Exactly solvable pieces for the spin-1 Heisenberg model on a partly diamond-decorated Union Jack lattice, J = (1, 1/2, 1)

Spins 1 sit on the infinite Union Jack lattice with each bond of one kind replaced by a bonded pair of sites, each joined to both its ends. Its 2D cell has six sites (A, B, C1 to C4), and C1(0,−1) is C1 shifted by (0,−1) cells. Each cell's 14 bonds form three symmetry classes:
class 1, J₁ = 1: A–C1, A–C1(0,−1), A–C2, A–C2(1,0), A–C3, A–C3(1,0), A–C4, A–C4(0,−1) (making a connected net)
class 2, J₂ = 1/2: C1–C4, C2–C3 (making dimers)
class 3, J₃ = 1: A–B, A–B(1,0), A–B(0,1), A–B(1,1) (original bonds, making a connected net)
H = Σ J Sᵢ·Sⱼ counts each bond once, with ħ = 1. Bound the ground-state energy per site, e.

Decimal bounds are rounded outwards (lower ones down, upper ones up). Gaps and percentages come from the printed numbers.

Let cₖ be the mean of ⟨S·S⟩ over class k. The classes have 4/3, 1/3 and 2/3 bonds per site, so e = (4/3)c₁ + (1/6)c₂ + (2/3)c₃. An operator inequality on a small piece, averaged over its symmetry copies, constrains c₁, c₂ and c₃ in any state. Minimizing e under such constraints gives a lower bound. A piece's sites are numbered as listed, and a sum of spins shares its letter with its quantum number.

Single bonds allow −2 ≤ c₁, c₂, c₃ ≤ 1, so e ≥ −13/3, with the optimum c = (−2, −2, −2).

Stars.
(a) On the three-arm star {C1, A, C4, A(0,1)}, K = S₂+S₃+S₄ and T = S₁+K give S₁·K = (1/2)T(T+1) − (1/2)K(K+1) − 1, with minimum −4 at (K, T) = (3, 2) (next −3 at (2, 1), then −2 at (1, 0)). Its bonds 1–2, 1–4 (class 1) and 1–3 (class 2) give 2c₁ + c₂ ≥ −4, which the last optimum's −6 violates.
(b) On the four-arm star {A, B, B(1,0), B(0,1), B(1,1)}, K = S₂+S₃+S₄+S₅ and T = S₁+K give S₁·K = (1/2)T(T+1) − (1/2)K(K+1) − 1, with minimum −5 at (K, T) = (4, 3) (next −4 at (3, 2), then −3 at (2, 1)). Its four bonds of class 3 give 4c₃ ≥ −5, which the last optimum's −8 violates.
(c) On the twelve-arm star {A, B, C1, C2, C3, C4, B(1,0), B(0,1), C1(0,−1), C2(1,0), C3(1,0), C4(0,−1), B(1,1)}, K = S₂+…+S₁₃ and T = S₁+K give S₁·K = (1/2)T(T+1) − (1/2)K(K+1) − 1, with minimum −13 at (K, T) = (12, 11) (next −12 at (11, 10), then −11 at (10, 9)). Its eight class-1 and four class-3 bonds give 8c₁ + 4c₃ ≥ −13, which the last optimum's −24 violates.
By (a), (b) and (c), e = (1/6)(2c₁ + c₂) + (1/24)(4c₃) + (1/8)(8c₁ + 4c₃) ≥ −2/3 − 5/24 − 13/8 = −5/2, now at c = (−1, −2, −5/4).

Simplices.
(d) On the triangle {A, C1, C4}, T = S₁+S₂+S₃ gives S₁·S₂ + S₁·S₃ + S₂·S₃ = (1/2)T(T+1) − 3, with minimum −3 at T = 0 (next −2 at 1, then 0 at 2). Its bonds 1–2, 1–3 (class 1) and 2–3 (class 2) give 2c₁ + c₂ ≥ −3, which the last optimum's −4 violates.
By (b), (c) and (d), e = (1/24)(4c₃) + (1/8)(8c₁ + 4c₃) + (1/6)(2c₁ + c₂) ≥ −5/24 − 13/8 − 1/2 = −7/3, now at c = (−1, −1, −5/4).

Complete multipartite pieces gain nothing, as c = (−1, −1, −5/4) still satisfies all 5 inequalities kept for these pieces, which aren't listed here.

Pieces with weighted inner bonds.
(e) On the four-triangle windmill {A, C1, C4, C2, C3, C1(0,−1), C4(0,−1), C2(1,0), C3(1,0)}, K = S₂+S₃, L = S₄+S₅, M = S₆+S₇, N = S₈+S₉, P = K+L+M+N and T = S₁+P give 2S₁·P + S₈·S₉ + S₆·S₇ + S₄·S₅ + S₂·S₃ = T(T+1) − P(P+1) + (1/2)N(N+1) + (1/2)M(M+1) + (1/2)L(L+1) + (1/2)K(K+1) − 10, with minimum −14 at (K, L, M, N, P, T) = (1, 1, 1, 1, 4, 3), (1, 1, 1, 2, 5, 4), (1, 1, 2, 2, 6, 5), (1, 2, 2, 2, 7, 6) and (2, 2, 2, 2, 8, 7) (next −13), up to swapping like groups of sites. Its eight class-1 and four class-2 bonds, counted with their weights, give 16c₁ + 4c₂ ≥ −14, which the last optimum's −20 violates.
By (b), (c) and (e), e = (1/12)(4c₃) + (1/12)(8c₁ + 4c₃) + (1/24)(16c₁ + 4c₂) ≥ −5/12 − 13/12 − 7/12 = −25/12, now at c = (−1, 1/2, −5/4).

Trial states give upper bounds.
Put B, C1, C2, C3 and C4 down and A up in every cell. Then 8 of 8, 0 of 2 and 4 of 4 bonds are antiparallel, so c = (−1, 1, −1) and e ≤ −11/6 < −1.8333.
On each antiparallel bond, with i up and j down, now apply exp(−2iθ SˣᵢSʸⱼ), and write s = sin θ, u = cos θ. These gates commute, and a partner of spin S shortens a site's mean spin by u^(2S). Summing 2S over a site's partners gives m = 24 (A), 8 (B) and 4 (C1, C2, C3, C4). With g = uᵐ⁻¹, a gated bond's ⟨S·S⟩ is multiplied by gᵢgⱼ + s(gᵢ + gⱼ), and any other's by u^(2S) for each partner that its ends don't share:
  c₁ = −u²⁶ − su³ − su²³
  c₂ = 1
  c₃ = −u³⁰ − su⁷ − su²³
At s = 0.07, c ≈ (−1.0738, 1, −1.0639) and e ≤ −1.9743.

Each row keeps the pieces above it, except in the last column. Gaps run from the exact fractions above to the −1.9743 of the gated state, relative to its magnitude.
pieces added | inequalities kept for these pieces (the strongest for each left side) | e ≥ | gap | e ≥ from these and single bonds
single bonds | 6 | −4.3334 | 119% | −4.3334
stars | 9 | −2.5000 | 27% | −2.5000
simplices | 1 | −2.3334 | 18% | −3.8334
complete multipartite pieces | 5 | −2.3334 | 18% | −3.0000
pieces with weighted inner bonds | 33 | −2.0834 | 5.5% | −2.2500
The last column also rests on:
  4c₁ + 2c₃ ≥ −8, from equal weights on the complete bipartite graph of 2 + 3 sites {A, A(1,0), B(1,0), C2(1,0), C3(1,0)}
  4c₁ + c₂ + 4c₃ ≥ −9, from weights 2 (1–2, 1–3, 1–4, 1–5) and 1 (4–5) on the 5-site piece {A, B, B(1,0), C1, C4}
  for simplices, e = c₁ + (2/3)c₃ + (1/6)(2c₁ + c₂) ≥ −2 − 4/3 − 1/2 = −23/6
  for complete multipartite pieces, e = (1/6)c₂ + (1/3)(4c₁ + 2c₃) ≥ −1/3 − 8/3 = −3
  for pieces with weighted inner bonds, e = (1/6)(−c₂) + (1/6)(4c₁ + c₂ + 4c₃) + (1/24)(16c₁ + 4c₂) ≥ −1/6 − 3/2 − 7/12 = −9/4
Of the inequalities kept in all rows together, 41 aren't printed above, as no bound in the table needs them.

So −2.0834 ≤ e ≤ −1.9743. The gated state leaves slack 0.7444 in (b), 0.1540 in (c) and 0.8192 in (e). Multiplied by 1/12, 1/12 and 1/24, that is 57%, 12% and 31% of the gap of 0.1091. With e ≤ −1.9743, single bonds and the lettered inequalities force −1.125 ≤ c₁ ≤ −0.836; c₂ ≥ −0.155; −1.250 ≤ c₃ ≤ −0.961.

Varying J₃ alone needs no new inequality. The bound is then a broken line:
J₃ | optimal c | e ≥
0 to 1/2 | (−9/8, 1, −1) | −4/3 − (2/3)J₃
1/2 to 2 | (−1, 1/2, −5/4) | −5/4 − (5/6)J₃